Moment hierarchy for the spin-1/2 XXZ model in a field on a modulated body-centred cubic lattice, J = (1, 0.5, 0.3), Δ = 0.5, h = 1.5

Spins 1/2 with Pauli matrices X, Y, Z sit on an infinite body-centred cubic lattice with a periodic pattern of couplings. Its 3D cell has six sites (A1, A2, B, C1, C2, D), and B(1,0,0) is B shifted by (1,0,0) cells. Each cell's 24 bonds form three symmetry classes:
class 1, J₁ = 1: A1–B, A1–B(1,0,0), A1–B(0,1,0), A1–B(1,1,0), A2–B, A2–B(1,0,0), A2–B(0,1,0), A2–B(1,1,0) (making sheets)
class 2, J₂ = 0.5: A1–C1, A1–C1(−1,0,0), A1–C1(0,−1,0), A1–C1(−1,−1,0), A2–C2(0,0,−1), A2–C2(−1,0,−1), A2–C2(0,−1,−1), A2–C2(−1,−1,−1) (making sheets)
class 3, J₃ = 0.3: C1–D, C1–D(−1,0,0), C1–D(0,−1,0), C1–D(−1,−1,0), C2–D, C2–D(−1,0,0), C2–D(0,−1,0), C2–D(−1,−1,0) (making sheets)
H = Σ J (XᵢXⱼ + YᵢYⱼ + Δ ZᵢZⱼ) − h Σ Zᵢ counts each bond once, with Δ = 0.5 and h = 1.5. Bound the ground-state energy per site, e.

Bounds and proved ranges are rounded outwards (lower ends down, upper ends up), and the levels in the term-by-term sum down. Gaps and percentages come from the printed numbers.

Let t₁, t₂, t₃ be the means of ⟨XX + YY⟩ over each class, z₁, z₂, z₃ those of ⟨ZZ⟩ over each class and m(A), m(B), m(C), m(D) those of ⟨Z⟩ over each letter's sites. Then e = (4/3)t₁ + (2/3)t₂ + 0.4 t₃ + (2/3)z₁ + (1/3)z₂ + 0.2 z₃ − 0.5 m(A) − 0.25 m(B) − 0.5 m(C) − 0.25 m(D). Averaged over spin rotations about z, a bond has ⟨XX⟩ = ⟨YY⟩ = t/2. Let each bond take the field 0.25 |J| from an A site, 0.1875 |J| from a B site, 0.46875 |J| from a C site and 0.625 |J| from a D site. One bond splits into blocks with ZZ = −1 and 1, with levels −0.5 ± √(2² + 0.0625²), 0.0625, 0.9375 in class 1; −0.25 ± √(1² + 0.109375²), −0.109375, 0.609375 in class 2; −0.15 ± √(0.6² + 0.046875²), −0.178125, 0.478125 in class 3. Term by term, e ≥ −(4/3) × 2.501 − (4/3) × 1.256 − (4/3) × 0.7519 > −6.0119.

Any state bounds e from above. These repeat a unit along the given cell vectors, perhaps with commuting or disjoint gates on top, so that interval arithmetic can evaluate them on the infinite lattice.
optimized unit | repeated by | e ≤
six unentangled spins | (1,0,0) (0,1,0) (0,0,1) | −2.5925
six spins with 24 commuting gates exp(−iθSᶻSᶻ), one a bond, in local axes | (1,0,0) (0,1,0) (0,0,1) | −2.7656
one 16-site and one 8-site cluster | (2,1,0) (1,0,1) (0,2,0) | −2.6930
one 16-site and one 8-site cluster joined by six 4-site gates | (2,0,0) (1,0,−1) (1,−2,0) | −2.7447

The matrix ⟨P†Q⟩ over any list of operators is positive semidefinite in every state. A ground state averaged over symmetries keeps its energy, so entries can be equated under translations and 16 point operations, and many vanish or coincide by spin symmetries and time reversal. Optimizing over the remaining entries, or moments, is a semidefinite program, whose dual certificate is verified in interval arithmetic. Lists are centred on A1, B, C1 and D, with 1 included, and reach is the sum of an operator's sites' distances from the centre, in bonds. For example, with A1, B, C1, B(1,0,0) as sites 0 to 3, the matrix's real part includes
P \ Q | X₀ | X₁ | X₂ | iZ₀Y₂ | iZ₀Y₃
X₀ | 1 | (1/2)t₁ | (1/2)t₂ | (1/2)t₂ | (1/2)t₁
X₁ | (1/2)t₁ | 1 | ⟨X₁X₂⟩ | 0 | 0
X₂ | (1/2)t₂ | ⟨X₁X₂⟩ | 1 | −z₂ | 0
iZ₀Y₂ | (1/2)t₂ | 0 | −z₂ | 1 | ⟨Y₂Y₃⟩
iZ₀Y₃ | (1/2)t₁ | 0 | 0 | ⟨Y₂Y₃⟩ | 1

rung | operators added (how many at each centre) | moments | e ≥ | relative gap to −2.7656 | seconds
1 | X, Y, Z to reach 1 (27+27+27+27); H's own bond strings to reach 1 (24+24+24+24) | 104 | −3.1520 | 14% | <0.1
2 | X, Y, Z to reach 3 (273+273+273+273) | 886 | −3.1502 | 14% | 3
3 | other Pauli strings on bonds to reach 1 (48+48+48+48) | 1318 | −2.8958 | 4.7% | 4
4 | X, Y, Z to reach 4 (567+567+567+567) | 2570 | −2.8724 | 3.9% | 27

Starting from rung 3's −2.8958, each group of operators is either dropped or extended by one shell, and the extensions' gains were used to choose rung 4:
operators | e ≥ if dropped | next reach (how many) | moments | e ≥ if extended
X, Y, Z | −3.1366 | 4 (567+567+567+567) | 2570 | −2.8724
H's own bond strings | −2.8962 | 3 (192+192+192+192) | 3097 | −2.8918
other Pauli strings on bonds | −3.1502 | not run | – | –
Dropping other Pauli strings on bonds costs most, 0.2544 or 195% of that rung's gap. Of the extensions that were run, that of X, Y, Z gains most, 0.0234 or 18% of that rung's gap.

Rung 4 raises the −6.0119 found by hand to −2.8724, with a separate certificate that isn't printed. So −2.8724 ≤ e ≤ −2.7656, which is 0.1731 to 0.2799 below the unentangled state's −2.5925. Minimizing and maximizing a mean under rung 3 and e ≤ −2.7656 bounds it too.
symmetry-averaged mean | rung 4, uncertified | best trial state | proved range
t₁ | −1.044 | −1.018 | −1.095 to −0.868
t₂ | −0.982 | −0.959 | −1.117 to −0.675
t₃ | −0.913 | −0.888 | not run
z₁ | −0.123 | −0.097 | not run
z₂ | −0.052 | −0.029 | not run
z₃ | 0.038 | 0.069 | not run
m(A) | 0.154 | 0.144 | not run
m(B) | 0.099 | 0.089 | not run
m(C) | 0.324 | 0.312 | not run
m(D) | 0.420 | 0.411 | −0.403 to 0.927
XX on A1–A2 (2 steps) | 0.499 | not run | 0.156 to 0.706
XX on A1–A1(1,0,0) (2 steps) | 0.491 | not run | 0.237 to 0.628
XX on A1–C2 (3 steps) | −0.460 | not run | −0.599 to 0.269
XX on A1–B(−1,0,0) (3 steps) | −0.473 | not run | not run
XX on A1–A2(0,0,1) (4 steps) | 0.484 | not run | not run

At other values of h, rung 3 and a state with commuting gates, its repeating unit and angles chosen afresh for each row, give these bounds, beside some of the rung's uncertified means:
h | e ≥ | e ≤ | relative gap | m(A) | m(B) | m(C) | m(D) | XX on A1–A2
0 | −2.7153 | −2.5891 | 4.9% | 0.00 | 0.00 | 0.00 | 0.00 | 0.51
0.5 | −2.7351 | −2.6087 | 4.8% | 0.05 | 0.03 | 0.11 | 0.14 | 0.51
1 | −2.7955 | −2.6675 | 4.8% | 0.10 | 0.06 | 0.21 | 0.27 | 0.51
2 | −3.0350 | −2.9028 | 4.6% | 0.20 | 0.13 | 0.42 | 0.52 | 0.49
2.5 | −3.2114 | −3.0787 | 4.3% | 0.25 | 0.16 | 0.52 | 0.63 | 0.48
3.5 | −3.6700 | −3.5408 | 3.6% | 0.36 | 0.23 | 0.69 | 0.81 | 0.46